Handy–Bessis bounds for the potential 3/r − 2r⁴ inside a hard wall at r = 2 (three dimensions, ℓ = 0)

A particle in three dimensions has H = p² + V(r) inside a hard wall at r = 2, with V = 3/r − 2r⁴ and ħ = 2m = 1. Its angular momentum is ℓ = 0. Bound the lowest level of this sector, E₀.

Bounds, including derived ones, are rounded outwards (lower ones down, upper ones up). Widths and widening factors come from the printed numbers.

The reduced radial function u obeys −u″ + Uu = Eu, with U = V, and vanishes at the origin like r. The lowest state has no node, so μₜ = ∫rᵗ Gu dr, with G = r, are the moments of a positive measure. For a test function Gh, (H − E)Gh = GR with
  R = −h″ − 2r⁻¹h′ + (−2r⁴ + 3r⁻¹ − E)h.
At E = E₀, ∫GRu dr = −σh(2), where σ = r |u′| at r = 2. Taking h = rᵗ gives
  −2μₜ₊₄ − Eμₜ + 3μₜ₋₁ − t(t + 1)μₜ₋₂ + σ·2ᵗ = 0
With μ₀ = 1, in terms of E, μ₁, μ₋₁, μ₂, μ₃ and μ₄,
  σ = E − 3μ₋₁ + 2μ₄
  μ₅ = 1.5 + E − 0.5Eμ₁ − 4μ₋₁ + 2μ₄
  μ₆ = −3 + 2E + 1.5μ₁ − 6μ₋₁ − 0.5Eμ₂ + 4μ₄
  μ₇ = 4E − 6μ₁ − 12μ₋₁ + 1.5μ₂ − 0.5Eμ₃ + 8μ₄

Their Hankel matrix must be positive, also when weighted by 2r⁻¹ − 1. For instance,
  μ₃μ₅ − μ₄² = 1.5μ₃ + Eμ₃ − 0.5Eμ₁μ₃ + 2μ₃μ₄ − 4μ₃μ₋₁ − μ₄² ≥ 0
  μ₄μ₆ − μ₅² = −2.25 − 3E − E² + 1.5Eμ₁ + E²μ₁ − 9μ₄ − 2Eμ₄ + 12μ₋₁ + 8Eμ₋₁ − 0.25E²μ₁² + 1.5μ₁μ₄ + 2Eμ₁μ₄ − 4Eμ₁μ₋₁ − 0.5Eμ₂μ₄ + 10μ₄μ₋₁ − 16μ₋₁² ≥ 0
Where that fails, some h has R > 0 and is not negative at a wall, which the integral above forbids at E₀. At E = −4,
  h = −r⁴ − 20r³ + 80r² − 93r + 42.1
  h′ = −4r³ − 60r² + 160r − 93
  h″ = −12r² − 120r + 160
  R = 2r⁸ + 40r⁷ − 160r⁶ + 186r⁵ − 88.2r⁴ − 83r³ + 280r² + 108r − 590.6 + 312.3r⁻¹
R is positive for 0 < r < 2, with minimum 0.31 at r ≈ 1.66. As h > 0 too, the local energy E + R/h exceeds E, and E₀ > −4 (Barta).
At E = −2.16,
  h = r⁸ + 30r⁷ − 200r⁶ + 440r⁵ − 400r⁴ + 63r³ + 169r² − 96.8r + 37.635
  h′ = 8r⁷ + 210r⁶ − 1200r⁵ + 2200r⁴ − 1600r³ + 189r² + 338r − 96.8
  h″ = 56r⁶ + 1260r⁵ − 6000r⁴ + 8800r³ − 4800r² + 378r + 338
  R = −2r¹² − 60r¹¹ + 400r¹⁰ − 880r⁹ + 802.16r⁸ − 58.2r⁷ − 752r⁶ − 1136r⁵ + 8780.73r⁴ − 14263.92r³ + 8554.04r² − 458.088r − 1223.1084 + 306.505r⁻¹
R is positive for 0 < r < 2, with minimum 0.046 at r ≈ 1.71. Also h > 0, so E₀ > −2.16.
At E = −1,
  h = −r⁶ + 6r⁵ − 13r⁴ + 12.6r³ − 5r² − 0.66r + 0.524
  h′ = −6r⁵ + 30r⁴ − 52r³ + 37.8r² − 10r − 0.66
  h″ = −30r⁴ + 120r³ − 156r² + 75.6r − 10
  R = 2r¹⁰ − 12r⁹ + 26r⁸ − 25.2r⁷ + 9r⁶ + 4.32r⁵ + 45.952r⁴ − 206.4r³ + 292.8r² − 166.86r + 28.544 + 2.892r⁻¹
R is positive for 0 < r < 2, with minimum 0.036 at r ≈ 1.42. Here h(2) = 0.004, and h changes sign at r ≈ 0.393 and just inside the wall. Kept only where h < 0, so that hR < 0, the test function is a trial state of energy below E, so E₀ < −1.
At E = −1.86,
  h = −r⁸ − 20r⁷ + 160r⁶ − 445r⁵ + 632r⁴ − 506r³ + 220r² − 65.8r + 3.601
  h′ = −8r⁷ − 140r⁶ + 960r⁵ − 2225r⁴ + 2528r³ − 1518r² + 440r − 65.8
  h″ = −56r⁶ − 840r⁵ + 4800r⁴ − 8900r³ + 7584r² − 3036r + 440
  R = 2r¹² + 40r¹¹ − 320r¹⁰ + 890r⁹ − 1265.86r⁸ + 971.8r⁷ − 130.4r⁶ + 903.9r⁵ − 6886.682r⁴ + 14304.84r³ − 13748.8r² + 6609.612r − 1510.70214 + 142.403r⁻¹
R is positive for 0 < r < 2, with minimum 0.036 at r ≈ 1.84. Here h(2) = 0.001, and h changes sign at r ≈ 0.0679 and just inside the wall, so E₀ < −1.86.
The table has the best bounds found as more moments are used, each with an exactly checked h. Diagonalization guides the search for E. The interval's width is relative to the first excitation energy in this sector, E₁ − E₀ ≈ 11.2.

moments up to | matrix size | E₀ | width | seconds
r⁴ | 3 | ≥ −30.7 | — | 0.04
r⁶ | 4 | ≥ −10.0 | — | 0.05
r⁸ | 5 | [−3.7, 3.4] | 0.63 | 0.06
r¹⁰ | 6 | [−2.36, −1.3] | 0.095 | 0.06
r¹² | 7 | [−2.11, −1.89] | 0.020 | 0.08
r¹⁴ | 8 | [−1.986, −1.952] | 0.0030 | 0.09
r¹⁶ | 9 | [−1.9664, −1.9642] | 2.0×10⁻⁴ | 0.1
r²⁰ | 11 | [−1.9655861, −1.9655769] | 8.2×10⁻⁷ | 0.2
r²⁴ | 13 | [−1.9655812, −1.9655810] | 1.8×10⁻⁸ | 0.2

With moments up to r¹⁰: leaving out the matrix weighted by 2r⁻¹ − 1 widens the interval to [−3.6, −1.3], by a factor of 2.2.

E₀ is concave in the coefficient of r⁴ in V, with slope ⟨r⁴⟩. The same method gives E₀ ≥ −2.497068 at −2.1 and E₀ ≥ −1.446464 at −1.9. The chords to E₀ ≤ −1.9655810 at −2 put ⟨r⁴⟩ in [5.19, 5.32], and diagonalization gives 5.25.

Let E* be the lowest level for ℓ = 1. With test functions r² h, and now μₜ = ∫rᵗ r² u dr and σ = r² |u′| at r = 2,
  R = −h″ − 4r⁻¹h′ + (−2r⁴ + 3r⁻¹ − E)h
  −2μₜ₊₄ − Eμₜ + 3μₜ₋₁ − t(t + 3)μₜ₋₂ + σ·2ᵗ = 0
  σ = E − 3μ₋₁ + 2μ₄
  μ₅ = 1.5 + E − 0.5Eμ₁ − 5μ₋₁ + 2μ₄
  μ₆ = −5 + 2E + 1.5μ₁ − 6μ₋₁ − 0.5Eμ₂ + 4μ₄
At E = −1.1,
  h = r⁶ − 7r⁵ + 19.8r⁴ − 29.9r³ + 25.85r² − 11.87r + 2.7405
  h′ = 6r⁵ − 35r⁴ + 79.2r³ − 89.7r² + 51.7r − 11.87
  h″ = 30r⁴ − 140r³ + 237.6r² − 179.4r + 51.7
  R = −2r¹⁰ + 14r⁹ − 39.6r⁸ + 59.8r⁷ − 50.6r⁶ + 19.04r⁵ − 58.701r⁴ + 306.51r³ − 615.665r² + 602.693r − 291.09545 + 55.7015r⁻¹
R is positive for 0 < r < 2, with minimum 0.0059 at r ≈ 1.65. Also h > 0, so E* > −1.1.
At E = −0.7,
  h = −r⁶ + 6r⁵ − 13r⁴ + 11.94r³ − 2.3r² − 3.88r + 1.4403
  h′ = −6r⁵ + 30r⁴ − 52r³ + 35.82r² − 4.6r − 3.88
  h″ = −30r⁴ + 120r³ − 156r² + 71.64r − 4.6
  R = 2r¹⁰ − 12r⁹ + 26r⁸ − 23.88r⁷ + 3.9r⁶ + 8.96r⁵ + 60.0194r⁴ − 270.642r³ + 398.21r² − 224.536r + 12.36821 + 19.8409r⁻¹
R is positive for 0 < r < 2, with minimum 0.0054 at r ≈ 1.86. Here h(2) = 0.0003, and h changes sign at r ≈ 0.403 and just inside the wall, so E* < −0.7.
Moments up to r²⁴ put E* in [−0.8942075, −0.8942074], and E* − E₀ in [1.0713735, 1.0713738].